Free energy of the six-state clock antiferromagnet on the square–octagon lattice

The infinite square–octagon lattice has sites A, B, C and D in each cell (x,y). The bonds are A–B, A–C, A–D(0,−1), B–C(−1,0), B–D, C–D and their translates, where a bare letter means cell 0. Each site has an angle θ of 0 to 5 times 60°, and cᵢⱼ = 2cos(θᵢ − θⱼ). The Boltzmann weight has a factor (2/3)^cᵢⱼ for each bond. Z sums these weights on a box of N sites with free boundaries. Bound p = lim (ln Z)/N, which is −βf per site.

Bounds are rounded outwards (lower ones down, upper ones up). Gaps and percentages come from the printed numbers.

Label sublattices by x + y mod 2, and give the states 0, 1, 2, 3, 4, 5 independent probabilities (8/37, 2/37, 1/37, 2/37, 8/37, 16/37) on A₀, B₁, C₁ and D₀; (2/37, 8/37, 16/37, 8/37, 2/37, 1/37) on A₁, B₀, C₀ and D₁. By Gibbs–Bogoliubov, p is at least any state's entropy plus its mean log weight, here 1.4378 − 0.9664 ln(2/3), so p ≥ 1.8296.

Order the sites by y, then x, then letter, and write the weight as a product of one factor W per site, which depends on that site and on a few earlier ones, its shield. Summing over the last site turns its W into a number R(shield), and so on backwards, so each site multiplies Z by between min R and max R. Moving a positive factor from some sites in one W to their translates in another leaves p unchanged, and can make R more even. Each site is numbered 0, and its shield 1, 2, … is the first k of its list, but always includes those before the semicolon, with which it interacts.
A: D(0,−1); C(−1,0), D(1,−1), D(−1,0), D(2,−1)
B: A, C(−1,0); D(1,−1), D(−1,0), D(2,−1)
C: A; B, D(1,−1), D(2,−1), D(−1,0)
D: C, B; D(−1,0), D(−2,0), D(1,−1)
Shield states are listed up to rotations and reflections of all the spins together.

With nothing moved, only the sites that interact with site 0 matter.
A: W = (2/3)^c₀₁, and R = 4/9 + 2×2/3 + 2×3/2 + 9/4 = 253/36 always.
B: W = (2/3)^(c₀₁ + c₀₂), so R(00) = 0.198 + 2×0.444 + 2×2.250 + 5.063 ≈ 10.65, R(01) = 2×0.2963 + 2 + 2×3.3750 ≈ 9.343, R(02) = 2×0.667 + 0.444 + 2×1.500 + 2.250 = 7.028, R(03) = 6 = 6.000.
C: W = (2/3)^c₀₁, and R = 4/9 + 2×2/3 + 2×3/2 + 9/4 = 253/36 always.
D: W = (2/3)^(c₀₁ + c₀₂), so R(00) = 0.198 + 2×0.444 + 2×2.250 + 5.063 ≈ 10.65, R(01) = 2×0.2963 + 2 + 2×3.3750 ≈ 9.343, R(02) = 2×0.667 + 0.444 + 2×1.500 + 2.250 = 7.028, R(03) = 6 = 6.000.
Hence, rounding outwards, 253/36 × 6.000 × 253/36 × 6.000 ≤ e^(4p) ≤ 253/36 × 10.65 × 253/36 × 10.65, and 1.870 ≤ p ≤ 2.158.

At k = 2, move factors from 1,2 of B to 0,2 of A; 1,2 of C to 1,0 of B and 1,2 of D to 0,2 of C.
A: W = (2/3)^c₀₁ · (7/6)^c₀₂, so R(00) = 0.6049 + 2×0.7778 + 2×1.2857 + 1.6531 = 6.385, R(01) = 0.519 + 0.907 + 1.750 + 1.929 + 1.102 + 0.571 = 6.778, R(02) = 0.3810 + 0.7778 + 2.0417 + 2.6250 + 1.2857 + 0.4898 = 7.601, R(03) = 0.327 + 2×0.571 + 2×1.750 + 3.063 = 8.032.
B: W = (2/3)^(c₀₁ + c₀₂) · (6/7)^c₁₂ · (18/19)^c₀₁, so R(00) = 0.1303 + 2×0.3093 + 2×1.7449 + 4.1441 ≈ 8.383, R(01) = 0.2279 + 0.2406 + 0.9048 + 3.2232 + 3.0536 + 0.8120 ≈ 8.462, R(02) = 0.698 + 0.491 + 0.821 + 1.950 + 2.771 + 1.658 = 8.389, R(03) = 1.222 + 2×1.289 + 2×1.437 + 1.517 = 8.191.
C: W = (2/3)^c₀₁ · (19/18)^c₁₂ · (15/13)^c₀₂, so R(00) = 0.65929 + 2×0.85708 + 2×1.44846 + 1.88299 ≈ 7.153, R(01) = 0.5413 + 0.9369 + 1.8269 + 2.0583 + 1.1893 + 0.6099 ≈ 7.163, R(02) = 0.3649 + 0.7287 + 1.8919 + 2.4595 + 1.2316 + 0.4744 = 7.151, R(03) = 0.2996 + 2×0.5186 + 2×1.5534 + 2.6885 ≈ 7.132.
D: W = (2/3)^(c₀₁ + c₀₂) · (13/15)^c₁₂, so R(00) = 0.148 + 2×0.334 + 2×1.690 + 3.803 = 7.999, R(01) = 2×0.2568 + 2×0.8667 + 2×2.9250 = 8.097, R(02) = 2×0.769 + 0.513 + 2×1.731 + 2.596 = 8.109, R(03) = 6×1.3314 ≈ 7.988.
Hence, rounding outwards, 6.384 × 8.190 × 7.132 × 7.988 ≤ e^(4p) ≤ 8.032 × 8.463 × 7.163 × 8.109, and 1.999 ≤ p ≤ 2.071.

At k = 3, move factors from 1,2 of A to 3,0 of C; 1,2 of B to 0,2 of A; 1,3 of C to 0,3 of A; 1,2 of C to 1,0 of B and 1,2 of D to 0,2 of C.
A: W = (2/3)^c₀₁ · (18/17)^c₁₂ · (41/35)^c₀₂ · (48/47)^c₀₃. The 20 sums run from R(030) = 0.3013 + 2×0.5184 + 2×1.5347 + 2.6405 = 7.048 to R(033) = 0.277 + 2×0.497 + 2×1.601 + 2.872 = 7.345.
B: W = (2/3)^(c₀₁ + c₀₂) · (35/41)^c₁₂ · (37/39)^c₀₁, so R(000) = R(001) = R(002) = R(003) = 0.130 + 2×0.307 + 2×1.728 + 4.099 = 8.299, R(020) = R(021) = R(022) = R(023) = R(024) = R(025) = 0.703 + 0.494 + 0.823 + 1.952 + 2.778 + 1.667 = 8.417, R(030) = R(031) = R(032) = R(033) = 1.235 + 2×1.302 + 2×1.446 + 1.525 = 8.256, and otherwise R = 8.415.
C: W = (2/3)^c₀₁ · (17/18)^c₀₃ · (47/48)^c₁₃ · (39/37)^c₁₂ · (38/33)^c₀₂. The 20 sums run from R(033) = 0.3528 + 2×0.5755 + 2×1.5314 + 2.4982 ≈ 7.065 to R(014) = 0.5833 + 1.0668 + 1.9688 + 1.9865 + 1.0862 + 0.5886 ≈ 7.280.
D: W = (2/3)^(c₀₁ + c₀₂) · (33/38)^c₁₂, so R(000) = R(001) = R(002) = R(003) = 0.149 + 2×0.335 + 2×1.697 + 3.818 = 8.031, R(020) = R(021) = R(022) = R(023) = R(024) = R(025) = 2×0.768 + 0.512 + 2×1.727 + 2.591 = 8.093, R(030) = R(031) = R(032) = R(033) = 6×1.326 = 7.956, and otherwise R = 8.113.
Hence, rounding outwards, 7.047 × 8.256 × 7.064 × 7.955 ≤ e^(4p) ≤ 7.345 × 8.418 × 7.281 × 8.114, and 2.023 ≤ p ≤ 2.051.

Next, arbitrary moved factors are optimized for each side separately, the lower one by a local search. The upper bound is then the Markov entropy decomposition, which replaces the entropy per site by that of a site given its shield. Gaps are relative to Δ = p − 1.7918, the gain over uniformly random states, which is 0.247 at the midpoint of the best bounds.
k | shield states | p ≥ | p ≤ | gap/Δ | time
1 | 10 | 1.870 | 2.158 | 117% | 0.06 s
2 | 16 | 2.007 | 2.067 | 24% | 0.1 s
3 | 80 | 2.0348 | 2.0430 | 3.3% | 0.1 s
4 | 448 | 2.0366 | 2.0417 | 2.1% | 0.3 s
5 | 2,624 | 2.03851 | 2.03947 | 0.39% | 7 s

The Bethe approximation, 2.0289, lies 3.9% of Δ below the best lower bound. At k = 4, the upper bound is 2.158 with nothing moved, no better with one-site factors, 2.0419 with pairs and 2.0417 with triples, as with all factors.

The local distribution that attains the k = 5 upper bound has, uncertified, ⟨cᵢⱼ⟩ = −0.815, against −0.644 in the product state. With the weight (2/3)^(cᵢⱼ) changed to w^(cᵢⱼ), the bounds on p are these.
w | product state ≥ | k = 4 ≥ | k = 4 ≤
1/3 | 3.371 | 3.271 | 3.481
1/2 | 2.334 | 2.466 | 2.526
3/5 | 1.971 | 2.174 | 2.191
2/3 | 1.829 | 2.0366 | 2.0417
3/4 | 1.791 | 1.91600 | 1.91672
4/5 | 1.791 | 1.86658 | 1.86675
7/8 | 1.791 | 1.8185372 | 1.8185441